Free energy of a spin-1/2 Heisenberg cluster on a wheel of 9 spokes

Quantum spins a, b, c, d, e, f, g, h, i, j of size 1/2 have H = ΣJ S·S′ = a·b + a·c + a·d + a·e + a·f + a·g + a·h + a·i + a·j + b·c + b·j + c·d + d·e + e·f + f·g + g·h + h·i + i·j. With ħ and Boltzmann's constant 1, bound F = −T ln Z at T = 2.

Bounds are rounded outwards (lower ones down, upper ones up), and the gaps between them come from the printed numbers.

There are 2¹⁰ = 1024 states. With X = S(S + 1) = 3/4, the means mₙ of Hⁿ over them are m₁ = 0, m₂ = ΣJ²XX′/3 = (18×(3/4)²)/3 = 27/8 and, with nine triangles, m₃ = (2/3)ΣΠ(JX) − ΣJ³XX′/6 = (2/3)(9×27/64) − (81/8)/6 = 27/32. Exact integer traces give the next ones as 891/32, 2025/128, 2619/8, 300699/1024.

Adding angular momenta, b·(a + j) ≥ −1, c·(a + b + d) ≥ −5/4, (a·d + a·e + d·e) ≥ −3/4, f·(a + e + g) ≥ −5/4, (a·g + a·h + g·h) ≥ −3/4, (a·i + a·j + i·j) ≥ −3/4 and h·i ≥ −3/4, so H ≥ −13/2. Parallel spins give the ceiling 9/2.

Z/1024 is the mean over the spectrum of φ(x) = exp(−(1/2)x), whose derivatives alternate in sign. A Gauss, Radau or Lobatto rule replaces the spectrum by a few weighted nodes with the same first K moments. It fixes none, one or both of those two ends as nodes, and the others are the roots of an orthogonal polynomial. By Hermite's remainder it overestimates Z if it has a node at −13/2, and otherwise underestimates it.
K = 2: Radau gives (27/365) φ(−13/2) + (338/365) φ(27/52) ≈ 1.908 + 0.714, so F ≥ −15.791.
   Radau gives (6/7) φ(−3/4) + (1/7) φ(9/2) ≈ 1.247 + 0.015, so F ≤ −14.328.
K = 3: Lobatto gives (189/6281) φ(−13/2) + 0.8697 φ(−27/92) + (54/539) φ(9/2) ≈ 0.776 + 1.007 + 0.011, so F ≥ −15.032.
   Gauss, from the roots of 8x² − 2x − 27, gives 0.53394221 φ((1 − √217)/8) + 0.4661 φ((1 + √217)/8) ≈ 1.260 + 0.174, so F ≤ −14.583.
K = 4: Radau, from the roots of 5184x² − 5300x − 15417, gives 0.008733 φ(−13/2) + 0.62071 φ(−1.2875) + 0.3706 φ(2.310) ≈ 0.225 + 1.182 + 0.117, so F ≥ −14.706.
   Radau, from the roots of 32x² + 36x − 75, gives 0.3748 φ((−9 − √681)/16) + 0.5803 φ((−9 + √681)/16) + (11/245) φ(9/2) ≈ 1.122 + 0.340 + 0.005, so F ≤ −14.629.
K = 5: Lobatto, from the roots of 14602x² + 5784x − 37347, gives 0.003667 φ(−13/2) + 0.46304 φ(−1.8095) + 0.4983 φ(1.413) + 0.03498 φ(9/2) ≈ 0.0946 + 1.1443 + 0.2458 + 0.0037, so F ≥ −14.659.
   Gauss, from the roots of 2464x³ − 912x² − 20100x + 999, gives 0.22360 φ(−2.7031) + 0.58611 φ(0.049605) + 0.1903 φ(3.024) ≈ 0.8639 + 0.5718 + 0.0420, so F ≤ −14.643.
K = 6: Radau, from the roots of x³ − 1.36746x² − 7.13782x + 3.37147, gives 0.0014152 φ(−13/2) + 0.306181 φ(−2.32544) + 0.54525 φ(0.4466) + 0.14715 φ(3.246) ≈ 0.0365 + 0.9794 + 0.4361 + 0.0290, so F ≥ −14.649.
   Radau, from the roots of x³ + 1.57077x² − 5.97395x − 4.14355, gives 0.13845 φ(−3.0752) + 0.52975 φ(−0.63097) + 0.31002 φ(2.135) + 0.021778 φ(9/2) ≈ 0.6443 + 0.7262 + 0.1066 + 0.0023, so F ≤ −14.646.

Twenty traces took 0.7 s. Gaps are relative to −T ln 1024 − F, which is 0.784 at the last row's midpoint.
K | F ≥ | F ≤ | gap
6 | −14.6485 | −14.6462 | 0.29%
7 | −14.64695 | −14.64665 | 0.038%
8 | −14.646764 | −14.646723 | 0.0052%
9 | −14.6467350 | −14.6467308 | 0.00054%
10 | −14.64673248 | −14.64673200 | 6.1×10⁻⁵%
For the lower bound at K = 6, the bond-by-bond floor −27/2 gives −14.6556, and the floor −4.55 from a certified diagonalization gives −14.6475.

The susceptibility has χT = tr M²e^(−H/T)/Z, with M = ΣSᶻ. The same rules bound that trace, on the spectrum weighted by M², and it is divided by the opposite bound on Z. The mean of M² over all states is ΣX/3 = 5/2, that of M²H is (2/9)ΣJXX′ = 9/4, and higher powers of H give 45/4, 801/32, 7389/64, 90441/256. With K = 12:
T | F ≥ | F ≤ | χT ≥ | χT ≤
8 | −55.661 | −55.660 | 2.240 | 2.241
4 | −28.136 | −28.135 | 2.022 | 2.023
2 | −14.647 | −14.646 | 1.687 | 1.688
1 | −8.341 | −8.340 | 1.252 | 1.253
1/2 | −5.742 | −5.735 | 0.73 | 0.76